Six quantum particles joined as a network of 6 bonds: bounds from springs

Six distinguishable particles of mass 1, except that number 6 has mass 4, move in the three-dimensional continuum at zero total momentum. They are bonded along 15, 26, 34, 45, 46, 56, and H = Σpᵢ²/2mᵢ + Σ_bonds v(r), with ħ = 1. Bound the ground-state energy E for v = ln r and v = r.

Bounds are rounded outwards (lower ones down, upper ones up), and the constants in their formulas in the safe direction. Percentages come from the printed numbers.

If the kinetic energy is at least Σap², with each p conjugate to its bond, then E is at least the sum of the lowest levels e(a) of ap² + v. The naive split divides each particle's 1/2m equally among its bonds. Any springs kr²/2 on the bonds give a split that wastes nothing: if their ground state has ⟨r²⟩ = (3/2)D on a bond, then a = kD²/2 and p = Σₗ⟨rₗ·r⟩pₗ/⟨r²⟩ (optimized Hall–Post). In the tables D, a and e are rounded down in turn, and sums count each bond of a row. For k = 1 the normal modes' z = ω² solve (z² − 5z + 3)(4z³ − 19z² + 25z − 9) = 0, and are 0.5963, 0.6972, 1.342, 2.812, 4.303, so Σω = ΣD ≈ 6.517.
bonds | naive a | D | a
15, 34 | 1/2 + 1/6 = 2/3 | 1.319285 | 0.870256
26 | 1/2 + 1/24 = 13/24 | 1.105961 | 0.611574
45 | 1/6 + 1/6 = 1/3 | 1.084345 | 0.587902
46, 56 | 1/6 + 1/24 = 5/24 | 0.843945 | 0.356121

For v = ln r, scaling gives e(a) ≥ 1.04433 + (ln a)/2. The best springs obey k ∝ 1/D, solved by iteration (0.05 s) and rounded.
bond | naive e | e at k = 1 | tuned k | D | a | e
15 (×2) | 0.8415 | 0.9748 | 0.48 | 1.86086 | 0.83107 | 0.9518
26 | 0.7377 | 0.7984 | 0.65 | 1.36868 | 0.60881 | 0.7962
45 | 0.4950 | 0.7787 | 0.73 | 1.21921 | 0.54256 | 0.7386
46 (×2) | 0.2600 | 0.5280 | 1 | 0.88975 | 0.39582 | 0.5809
Summing over bonds gives E ≥ 3.4357 (naive), 4.5827 (k = 1) and 4.6002 (tuned k). Parabolas α + 0.56 kr²/2 that touch v lie above it, so envelope theory gives Σα + (3/2)Σω ≤ −0.1538 + 8.0185 × √0.56, and E ≤ 5.8467. A Gaussian with variances sD has ⟨H⟩ ≤ 2.0047/s + 3 ln s + 2.9492, so E ≤ 4.7399 at s = 0.668. Write it as exp(−ρ²/4s). Any function of this hyperradius ρ sees at most −0.53459∇² + 6 ln ρ − 4.9705 in 15 dimensions, the operator that reproduces those terms, so E ≤ 4.7070. A sum of 50 Gaussians reaches 4.6314 (12 s).
Thus 4.6002 ≤ E ≤ 4.6314. Relative to ⟨T⟩ = 3, the three splits fall short by 40%, 1.6% and 1.0%, and the envelope misses by 41%. Tuning the springs closes 36% of the gap left at k = 1.

For v = r, scaling gives e(a) ≥ 2.3381 a^(1/3). The best springs obey k ∝ 1/√D, solved by iteration (0.05 s) and rounded.
bond | naive e | e at k = 1 | tuned k | D | a | e
15 (×2) | 2.042 | 2.23226 | 0.76 | 1.501482 | 0.856690 | 2.22060
26 | 1.905 | 1.98462 | 0.85 | 1.198570 | 0.610542 | 1.98351
45 | 1.621 | 1.95868 | 0.87 | 1.142189 | 0.567499 | 1.93575
46 (×2) | 1.386 | 1.65727 | 1 | 0.863195 | 0.372552 | 1.68238
Summing over bonds gives E ≥ 10.382 (naive), 11.72236 (k = 1) and 11.72522 (tuned k). Parabolas α + 0.84 kr²/2 that touch v lie above it, so envelope theory gives Σα + (3/2)Σω ≤ 4.142 + 9.032 × √0.84, and E ≤ 12.420. A Gaussian with variances sD has ⟨H⟩ ≤ 2.25793/s + 10.3285 √s, so E ≤ 11.7588 at s = 0.576. Functions of its hyperradius see at most −0.602115∇² + 2.71160 ρ in 15 dimensions, so E ≤ 11.7501. A sum of 50 Gaussians reaches 11.7321 (2.6 s).
Thus 11.72522 ≤ E ≤ 11.7321. Relative to the best upper bound, the three splits fall short by 12%, 0.083% and 0.059%, and the envelope misses by 5.9%. Tuning the springs closes 29% of the gap left at k = 1.